Two-sided bounds on the three lowest ³Pᵉ levels of the two-electron ion with Z = 1.25

Two electrons move in continuous space around a fixed nucleus of charge 1.25. In atomic units,
H = p₁²/2 + p₂²/2 − 1.25/r₁ − 1.25/r₂ + 1/r₁₂.
The ³Pᵉ sector has L = 1, even parity and antisymmetry in the positions of 1 and 2. It has no s orbitals, so its continuum starts at E∞ = −0.1953125, the 2p energy of the one-electron ion. Enclose its lowest levels E₁ ≤ E₂ ≤ E₃, relative to the binding energies Bₖ = E∞ − Eₖ.

Bounds and the final ranges are rounded outwards (lower ends down, upper ends up). Gaps, shortfalls and percentages come from the printed numbers, unless stated otherwise.

Dropping the repulsion. Removing the positive term 1/r₁₂ lowers every level and leaves the hydrogenic energies −0.78125/n₁² − 0.78125/n₂², of which those with both particles above 2p lie in the continuum. So E₁ ≥ −0.3906250 (2p²), E₂ ≥ −0.2821181 (2p3p), E₃ ≥ −0.2441407 (2p4p) and E₄ ≥ −0.2265625 (2p5p). These products are antisymmetrized and coupled to L = 1. The radial functions begin 2p ∝ r exp(−0.625r), 3p ∝ r(1 − (5/24)r) exp(−(5/12)r), 4p ∝ r(1 − 0.3125r + 0.0195r²) exp(−0.3125r) and 5p ∝ r(1 − 0.375r + 0.0375r² − 0.00104r³) exp(−0.25r).

Bazley's projection. Part of the repulsion can be put back: summed over the lowest j of these states, Cauchy–Schwarz gives 1/r₁₂ ≥ Σ |m⟩(D⁻¹)ₘₙ⟨n| with Dₘₙ = ⟨m|r₁₂|n⟩. For 2p², 2p3p, 2p4p and 2p5p,
D ≈ [5.78, −1.55, −0.602, −0.351; −1.55, 10.8, −2.84, −1.14; −0.602, −2.84, 18.9, −4.96; −0.351, −1.14, −4.96, 29.5],
D⁻¹ ≈ [0.183, 0.0298, 0.0117, 0.00529; 0.0298, 0.102, 0.0183, 0.00739; 0.0117, 0.0183, 0.0588, 0.0107; 0.00529, 0.00739, 0.0107, 0.0361],
whose diagonal keeps 89%, 84%, 84% and 79% of their mean repulsions 0.205, 0.121, 0.0699 and 0.0457. Adding such a matrix, unrounded, to the j energies and diagonalizing gives the bounds below, for some of the j tried. States left out keep their energies, and are named in brackets where they set a bound.
j | up to | E₁ ≥ | E₂ ≥ | E₃ ≥ | E₄ ≥
1 | 2p² | −0.2821181 (2p3p) | −0.2441407 (2p4p) | −0.2265625 (2p5p) | −0.2174649
2 | 2p3p | −0.2441407 (2p4p) | −0.2268173 | −0.2265625 (2p5p) | −0.2170139 (2p6p)
3 | 2p4p | −0.2268173 | −0.2265625 (2p5p) | −0.2170139 (2p6p) | −0.2112564 (2p7p)
4 | 2p5p | −0.2268172 | −0.2170139 (2p6p) | −0.2112564 (2p7p) | −0.2075196 (2p8p)
5 | 2p6p | −0.2268160 | −0.2112564 (2p7p) | −0.2075196 (2p8p) | −0.2049576 (2p9p)
14 | 2p15p | −0.2268108 | −0.2012582 | −0.1983643 (2p16p) | −0.1981275
15 | 2p16p | −0.2268107 | −0.2012582 | −0.1981275 | −0.1980158 (2p17p)
17 | 2p18p | −0.2268104 | −0.2012582 | −0.1981275 | −0.1974767 (2p19p)
19 | 2p20p | −0.2268102 | −0.2012582 | −0.1981275 | −0.1970841 (2p21p)
20 | 2p21p | −0.2268101 | −0.2012582 | −0.1981275 | −0.1969670
28 | 2p29p | −0.2268098 | −0.2012582 | −0.1981275 | −0.1969670

Temple and Lehmann. Take the bound on E₄, rounded down, as ρ = −0.19697. No level lies between E₃ and ρ, so (H − E₃)(H + 0.19697) ≥ 0. Any ψ with ⟨H⟩ < −0.19697 and variance σ² then gives E₃ ≥ ⟨H⟩ − σ²/(−0.19697 − ⟨H⟩). Temple's bound uses the third Rayleigh–Ritz function, and Lehmann's the function that maximizes the right-hand side, among
ψ = AP(Ω) exp(−0.625r₁ − 0.072r₂) + AP(Ω − 2) exp(−0.72r₁ − 0.72r₂) − (1 ↔ 2),
where wⱼ = xⱼ + iyⱼ, A = w₁z₂ − z₁w₂, and each P(n) is any polynomial of degree n in r₁, r₂, r₁₂ (absent for n < 0). For φ = A exp(−0.625r₁ − 0.072r₂), with θᵢ the angle at particle i,
Hφ/φ ≈ −0.19790 − 1.106/r₂ + 1/r₁₂,
[H, r₁₂]φ/φ ≈ −4/r₁₂ + 0.625 cos θ₁ + 0.072 cos θ₂,
so a factor 1 + 0.25r₁₂ cancels φ's pole at r₁₂ = 0. The table gives the Ritz upper bound, that function's variance, the two lower bounds, and the gap from Lehmann to Ritz.
Ω | terms | Ritz | σ² | Temple | Lehmann | gap/B₃ | seconds
1 | 4 | −0.0699 | 0.00443 | – | – | – | 0.02
2 | 11 | −0.19777 | 2.30e-5 | −0.227 | −0.1992 | 0.52 | 0.04
3 | 23 | −0.19795 | 1.94e-5 | −0.218 | −0.19837 | 0.15 | 0.07
4 | 42 | −0.19802 | 5.90e-6 | −0.2037 | −0.19815 | 0.048 | 0.2
5 | 69 | −0.198041 | 1.12e-6 | −0.1991 | −0.198111 | 0.026 | 0.4
7 | 154 | −0.1980438 | 2.20e-8 | −0.198065 | −0.1980471 | 0.0012 | 2
9 | 290 | −0.198043836 | 3.73e-10 | −0.19804419 | −0.198043896 | 2.2e-5 | 8
Up to Ω = 1 the Ritz value exceeds −0.19697, so no lower bound is given. At Ω = 3, by the unrounded values, Lehmann gives up about 3.6e-4 in ⟨H⟩ to cut σ² from 1.94e-5 to 4.81e-7. Interval arithmetic certifies −0.198043896 ≤ E₃ ≤ −0.198043836, and the upper bound gives the scale B₃ ≈ 0.002731.

A certificate of 10 terms:
ψ = (r₂² − 0.21r₂r₁₂ − 0.097r₂³ + 0.04r₁r₂² + 0.0046r₂²r₁₂ − 0.04r₁r₂r₁₂ + 0.0016r₂⁴ − 0.00044r₁r₂³ + 0.00044r₁r₂r₁₂²) A exp(−0.625r₁ − 0.072r₂) + (50r₂r₁₂) A exp(−0.72r₁ − 0.72r₂) − (1 ↔ 2)
has ⟨H⟩ ≈ −0.197406 and σ² ≈ 3.37e-7. Subtracting 3.37e-7/0.000436 gives E₃ ≥ −0.19818, which is 0.050 B₃ short of the upper bound. Refitting without each term in turn, with unrounded coefficients, multiplies the shortfall by 1.2, 1.1, 2.0, 1.1, 1.2, 1.1, 4.0, 1.1, 1.2, 1.0. With so few terms the bound is still weaker than Bazley's −0.1981275.

Lehmann's bound on E₃ at Ω = 5, with other proved values of ρ, each rounded down, and its shortfall from the upper bound −0.198043836:
level that ρ bounds, and how | ρ | E₃ ≥ | shortfall/B₃
E₄, Bazley, j = 15 | −0.1980158 | −0.2009 | 1.0
E₄, as above | −0.19697 | −0.198111 | 0.025

Level 2. The lower bound on E₃, rounded down, now serves as ρ = −0.19805, with
ψ = AP(Ω) exp(−0.625r₁ − 0.21r₂) + AP(Ω − 2) exp(−0.72r₁ − 0.72r₂) − (1 ↔ 2). Its first term has Hφ/φ ≈ −0.21736 − 0.83/r₂ + 1/r₁₂.
Ω | terms | Ritz | σ² | Temple | Lehmann | gap/B₂ | seconds
1 | 4 | −0.1972 | 5.71e-4 | – | – | – | 0.03
2 | 11 | −0.2003 | 4.32e-5 | −0.220 | −0.2097 | 1.7 | 0.05
3 | 23 | −0.20085 | 1.43e-5 | −0.2060 | −0.20175 | 0.16 | 0.2
4 | 42 | −0.200961 | 2.67e-6 | −0.20188 | −0.201029 | 0.012 | 0.3
5 | 69 | −0.2009796 | 5.81e-7 | −0.20118 | −0.2009869 | 0.0013 | 0.5
7 | 154 | −0.20098276 | 1.29e-8 | −0.2009872 | −0.20098291 | 2.6e-5 | 3
9 | 290 | −0.2009828113 | 1.86e-10 | −0.200982875 | −0.2009828202 | 1.6e-6 | 7
Up to Ω = 1 the Ritz value exceeds −0.19805, so no lower bound is given. So −0.2009828202 ≤ E₂ ≤ −0.2009828113, and the upper bound gives the scale B₂ ≈ 0.005670.

A certificate of 9 terms:
ψ = (r₁₂ − 0.155r₂r₁₂ + 0.00123r₁r₂² + 0.00711r₂²r₁₂ − 0.00121r₁r₂r₁₂ − 0.0000964r₂⁴ − 0.000119r₂³r₁₂) A exp(−0.625r₁ − 0.21r₂) + (6.18r₂ − 0.586r₁r₂) A exp(−0.72r₁ − 0.72r₂) − (1 ↔ 2)
has ⟨H⟩ ≈ −0.20088 and σ² ≈ 4.98e-6. Subtracting 4.98e-6/0.00283 gives E₂ ≥ −0.2027, which is 0.30 B₂ short of the upper bound. Refitted without each term in turn, the shortfall grows by factors of 3.2, 2.6, 1.3, 1.9, 1.3, 13, 1.6, 2.7, 1.8. With so few terms the bound is still weaker than Bazley's −0.2012582.

What mattered for E₂. With the space at Ω = 5 restricted in one way at a time, the unrounded bounds lie this far from the unrounded Ritz value at Ω = 9, in units of B₂:
restriction | terms | Ritz above | Lehmann below
full space | 69 | 5.6e-4 | 7.1e-4
without exp(−0.72r₁ − 0.72r₂) | 56 | 0.0018 | 0.026
no r₁₂ in P | 27 | 0.045 | 0.56
even powers of r₁₂ in P | 42 | 0.0021 | 0.22
P linear in r₁₂ | 46 | 6.0e-4 | 0.0069
P quadratic in r₁₂ | 58 | 5.6e-4 | 7.4e-4
exact cusps for each exponential | 44 | 0.0020 | 0.071

Level 1. The lower bound on E₂, rounded down, now serves as ρ = −0.201, with
ψ = AP(Ω) exp(−0.625r₁ − 0.42r₂) + AP(Ω − 2) exp(−1.1r₁ − 1.1r₂) − (1 ↔ 2). Its first term has Hφ/φ ≈ −0.28351 − 0.41/r₂ + 1/r₁₂.
Ω | terms | Ritz | σ² | Temple | Lehmann | gap/B₁ | seconds
0 | 1 | −0.2122 | 0.00386 | −0.56 | −0.56 | 12 | 0.03
1 | 4 | −0.2237 | 7.36e-5 | −0.2270 | −0.2261 | 0.083 | 0.03
2 | 11 | −0.224064 | 1.86e-5 | −0.22488 | −0.22433 | 0.0092 | 0.1
3 | 23 | −0.2240979 | 1.02e-6 | −0.224143 | −0.224123 | 8.7e-4 | 0.2
5 | 69 | −0.22409947 | 2.46e-8 | −0.2241006 | −0.22409998 | 1.8e-5 | 1
7 | 154 | −0.2240994822 | 2.51e-10 | −0.224099494 | −0.2240994889 | 2.3e-7 | 3
So −0.2240994889 ≤ E₁ ≤ −0.2240994822, and the upper bound gives the scale B₁ ≈ 0.02879.

A certificate of 8 terms:
ψ = (1 + 0.08r₂ − 0.16r₁ + 0.19r₁₂ − 0.0068r₂r₁₂ + 0.0072r₁r₁₂ + 0.00067r₂³ + 0.00028r₁r₁₂²) A exp(−0.625r₁ − 0.42r₂) − (1 ↔ 2)
has ⟨H⟩ ≈ −0.224050 and σ² ≈ 6.80e-6. Subtracting 6.80e-6/0.02305 gives E₁ ≥ −0.22435, which is 0.0087 B₁ short of the upper bound. Refitted without each term in turn, the shortfall grows by factors of 50, 2.9, 11, 28, 1.9, 1.6, 2.4, 1.3.

Uncertified moments of three trial functions for E₁, where a cusp is the mean logarithmic slope of ψ/A at contact:
function | Ritz, Ω = 2 | Lehmann, Ω = 2 | Ritz, Ω = 7
⟨r₁⟩ = ⟨r₂⟩ | 5.894 | 5.758 | 5.933
⟨r₁₂⟩ | 9.203 | 8.955 | 9.278
⟨1/r₁₂⟩ | 0.1276 | 0.1303 | 0.1271
cusp in r₁ (Kato's value: −0.625) | −0.6165 | −0.6241 | −0.6250
cusp in r₁₂ (Kato's value: 0.25) | 0.197 | 0.215 | 0.249

Bazley's slack. At j = 28, with an eigenvector of about 0.846 2p² − 0.533 2p3p − 0.017 2p5p − 0.011 2p6p + …, the bound E₁ ≥ −0.2268098 falls short of the best upper bound by 0.094 B₁. By the unrounded bounds, adding the single state 3p² recovers 0.10% of the shortfall, 3d² 28%, 3p4p 0.0020%, 3d4d 4.5%, 4p² 0.0041% and 4d² 0.15%. These gains needn't add, and these states together recover 35%.

What follows. Far out, the outer electron feels −0.25/r, so B = 0.03125/ν² defines an effective quantum number ν. One unit of energy is about 27.211 eV, and the approximate values come from the lower ends. The last 3 columns show how far each lower bound falls short of the best upper one, divided by that level's scale.
k | Bₖ | ≈ Bₖ in eV | ν | no repulsion | Bazley | Lehmann
1 | 0.0287869822 to 0.0287869889 | 0.783 | 1.041 to 1.042 | 5.8 | 0.094 | 2.3e-7
2 | 0.0056703113 to 0.0056703202 | 0.154 | 2.347 to 2.348 | 14 | 0.049 | 1.6e-6
3 | 0.002731336 to 0.002731396 | 0.0743 | 3.382 to 3.383 | 17 | 0.031 | 2.2e-5